Exactly solvable pieces for the spin-3/2 Heisenberg model on the pyrochlore lattice

Spins 3/2 sit on the infinite pyrochlore lattice (corner-sharing tetrahedra). Its 3D cell has four sites (A1 to A4), and A2(0,0,−1) is A2 shifted by (0,0,−1) cells. Each cell's twelve bonds are equivalent, with J = 1: A1–A2, A1–A2(0,0,−1), A1–A3, A1–A3(1,0,0), A1–A4, A1–A4(0,1,0), A2–A3, A2–A3(1,0,1), A2–A4, A2–A4(0,1,1), A3–A4, A3–A4(−1,1,0).
H = Σ J Sᵢ·Sⱼ counts each bond once, with ħ = 1. Bound the ground-state energy per site, e.

Decimal bounds are rounded outwards (lower ones down, upper ones up). Gaps and percentages come from the printed numbers.

Let c be the mean of ⟨S·S⟩ over the bonds. There are 3 bonds per site, so e = 3c. An operator inequality on a small piece, averaged over its symmetry copies, constrains c in any state. Minimizing e under such constraints gives a lower bound. A piece's sites are numbered as listed, and a sum of spins shares its letter with its quantum number.

Single bonds allow −15/4 ≤ c ≤ 9/4, so e ≥ −45/4, with the optimum c = −15/4.

Stars.
(a) On the six-arm star {A1, A2, A3, A4, A2(0,0,−1), A3(1,0,0), A4(0,1,0)}, K = S₂+…+S₇ and T = S₁+K give S₁·K = (1/2)T(T+1) − (1/2)K(K+1) − 15/8, with minimum −15 at (K, T) = (9, 15/2) (next −27/2 at (8, 13/2), then −12 at (7, 11/2)). Its six bonds give 6c ≥ −15, which the last optimum's −45/2 violates.
By (a), e = (1/2)(6c) ≥ −15/2, now at c = −5/2.

Simplices.
(b) On the tetrahedron {A1, A2, A3, A4}, T = S₁+S₂+S₃+S₄ gives S₁·S₂ + S₁·S₃ + S₁·S₄ + S₂·S₃ + S₂·S₄ + S₃·S₄ = (1/2)T(T+1) − 15/2, with minimum −15/2 at T = 0 (next −13/2 at 1, then −9/2 at 2). Its six bonds give 6c ≥ −15/2, which the last optimum's −15 violates.
By (b), e = (1/2)(6c) ≥ −15/4, now at c = −5/4.

Complete multipartite pieces.
(c) On the square {A1, A2, A3, A4} (opposite corners first), K = S₁+S₂, L = S₃+S₄ and T = K+L give K·L = (1/2)T(T+1) − (1/2)L(L+1) − (1/2)K(K+1), with minimum −12 at (K, L, T) = (3, 3, 0) (next −11 at (3, 3, 1)). Its four bonds give 4c ≥ −12, which the last optimum's −5 satisfies.
They gain nothing, as c = −5/4 still satisfies the one inequality kept for these pieces.

Pieces with weighted inner bonds.
(d) On the 7-site piece {A1, A2, A3, A4, A2(0,0,−1), A3(1,0,0), A4(0,1,0)}, K = S₂+S₃+S₄, L = S₅+S₆+S₇, M = K+L and T = S₁+M give 5S₁·M + 3(S₅·S₆ + S₅·S₇ + S₆·S₇) + 3(S₂·S₃ + S₂·S₄ + S₃·S₄) = (5/2)T(T+1) − (5/2)M(M+1) + (3/2)L(L+1) + (3/2)K(K+1) − 345/8, with minimum −105/2 at (K, L, M, T) = (3/2, 3/2, 3, 3/2), (3/2, 5/2, 4, 5/2) and (5/2, 5/2, 5, 7/2) (next −99/2), up to swapping like groups of sites. Its twelve bonds, counted with their weights, give 48c ≥ −105/2, which the last optimum's −60 violates.
By (d), e = (1/16)(48c) ≥ −105/32, now at c = −35/32.

Trial states give upper bounds.
Put A3 and A4 down and A1 and A2 up in every cell. Then 8 of 12 bonds are antiparallel, so c = −3/4 and e ≤ −9/4 = −2.25.
On each antiparallel bond, with i up and j down, now apply exp(−2iθ SˣᵢSʸⱼ), and write s = sin θ, u = cos θ. These gates commute, and a partner of spin S shortens a site's mean spin by u^(2S). Summing 2S over a site's partners gives m = 12. With g = uᵐ⁻¹, a gated bond's ⟨S·S⟩ is multiplied by gᵢgⱼ + s(gᵢ + gⱼ), and any other's by u^(2S) for each partner that its ends don't share:
  c = (3/4)u¹² − (3/2)u²² − 3su¹¹
At s = 0.12, c ≈ −0.923697 and e ≤ −2.7710.

Each row keeps the pieces above it, except in the last column. Gaps run from the exact fractions above to the −2.7710 of the gated state, relative to its magnitude.
pieces added | inequalities kept for these pieces (the strongest for each left side) | e ≥ | gap | e ≥ from these and single bonds
single bonds | 2 | −11.2500 | 306% | −11.2500
stars | 1 | −7.5000 | 171% | −7.5000
simplices | 1 | −3.7500 | 35% | −3.7500
complete multipartite pieces | 1 | −3.7500 | 35% | −9.0000
pieces with weighted inner bonds | 2 | −3.2813 | 18% | −3.2813
The last column also rests on:
  for complete multipartite pieces, e = (3/4)(4c) ≥ −9
Of the inequalities kept in all rows together, one isn't printed above, as no bound in the table needs it.

So −3.2813 ≤ e ≤ −2.7710.